The ground-state spin of Ni₈ as a ring of 8 with second-neighbour bonds

All 8 sites are Ni²⁺ (s = 1). H = Σ J Sᵢ·Sⱼ over 16 bonds (model values, cm⁻¹):
J = 12 on 1–3, 1–7, 2–4, 2–8, 3–5, 4–6, 5–7, 6–8
J = 10 on 1–2, 1–8, 2–3, 3–4, 4–5, 5–6, 6–7, 7–8
Without diagonalizing, which total spin from 0 to 8 has the least energy E(S)? M is the total Sᶻ.

Bounds are rounded outwards (lower ones down, upper ones up). Differences and the percentage come from the printed bounds.

Lieb–Mattis fails on the loop 1–2–3–1, with its 3 antiferromagnetic bonds. A best collinear state turns 2, 3, 6, 7 down and frustrates 1–8, 2–3, 4–5, 6–7, for an energy −176 + 2×40 = −96 and |M| = 0.

S(A) sums the spins on the sites A, and a ⊗ b → c gives the sizes of two spins and of their sum. In a coupled state Sᵢ acts as gᵢS(A) (projection theorem), with g = 1 at first. Joining A to B adds the energy K times the product S(A)·S(B), where K = Σ J gᵢgⱼ over the bonds between them:
  Align S(1,5) to 2: g = 1/2.
  Align S(2,6) to 2: g = 1/2.
  Align S(3,7) to 2: g = 1/2.
  Align S(4,8) to 2: g = 1/2.
  S(2,6) with S(4,8), 2 ⊗ 2 → 0: product (0 − 6 − 6)/2 = −6, K = 4×12×(1/2)×(1/2) = 12, energy −72.
  S(1,5) with S(3,7), 2 ⊗ 2 → 0: product (0 − 6 − 6)/2 = −6, K = 4×12×(1/2)×(1/2) = 12, energy −72.
So min E ≤ −2×72 = −144, with S = 0. A matrix-product state certifies E(0) ≤ −146.28. Any sector with a lower bound above that is out.

Split H − 44M into solvable pieces and their symmetry images, whose minima add up to a lower bound. M′ is a piece's own M:
  2.5 S(1,2,3)² − 10M′ is least at spin 1: 2.5×2 − 10×1 = −5 [8 images]
  7 S(1,5)·S(3,7) − 14M′ is least at 2 ⊗ 2 → 1: 7×(−5) − 14×1 = −49; likewise S(2,6)·S(4,8)
Bonds in several pieces get their full J: 2×5 = 10 on 1–2; 7 + 5 = 12 on 1–3 (and bonds equivalent by symmetry). The pieces' fields total 14 + 3×10 = 44 on every site. Subtract the squares' s(s+1) terms, 120. The sum is −8×5 − 2×49 − 120 = −258, so at M = S, E(S) ≥ −258 + 44S. That reaches −146.28 at S ≈ 2.54, and excludes S ≥ 3.

A moment bound minimizes ⟨H⟩ requiring only ⟨O†O⟩ ≥ 0 for spin polynomials O of a given degree (at degree 3, scalars and vectors on connected sites), and that S² acts as S(S+1) in the moments used. Optimality adds two facts about a sector's lowest state: ⟨[H, Sᵢ·Sⱼ×Sₖ]⟩ = 0, and ⟨[O, [H, O]]⟩ ≥ 0 for O = Σ c Sᵢ·Sⱼ. Certified bounds on E(S) (costs are for S = 0), with a dash where one wasn't run:
S | multiplets | degree 1 (4 moments, <0.1 s) ≥ | degree 2 (42, <0.1 s) ≥ | + optimality (42, <0.1 s) ≥ | + degree 3 (237, 0.5 s) ≥ | trial ≤
0 | 91 | −192.01 | −147.53 | −147.38 | −146.32 | −146.28
1 | 232 | −183.51 | −138.68 | −138.14 | −136.43 | −134.46
2 | 280 | −166.51 | −120.36 | – | – | –
The spins not listed are already excluded.

Degree 1 removes none; degree 2 removes S = 1 and 2. E(0) is enclosed to 0.04 cm⁻¹ (0.027% of 146.28). So the ground state has S = 0, as the collinear state suggests. The lowest level of another spin lies between −136.43 + 146.28 = 9.85 and −134.46 + 146.32 = 11.86 cm⁻¹ higher.

Uncertified, symmetrized ⟨Sᵢ·Sⱼ⟩ at S = 0 in the last relaxation (trial state in brackets), for one bond of each symmetry class: −0.07 (−0.07) on 1–2, −1.47 (−1.47) on 1–3.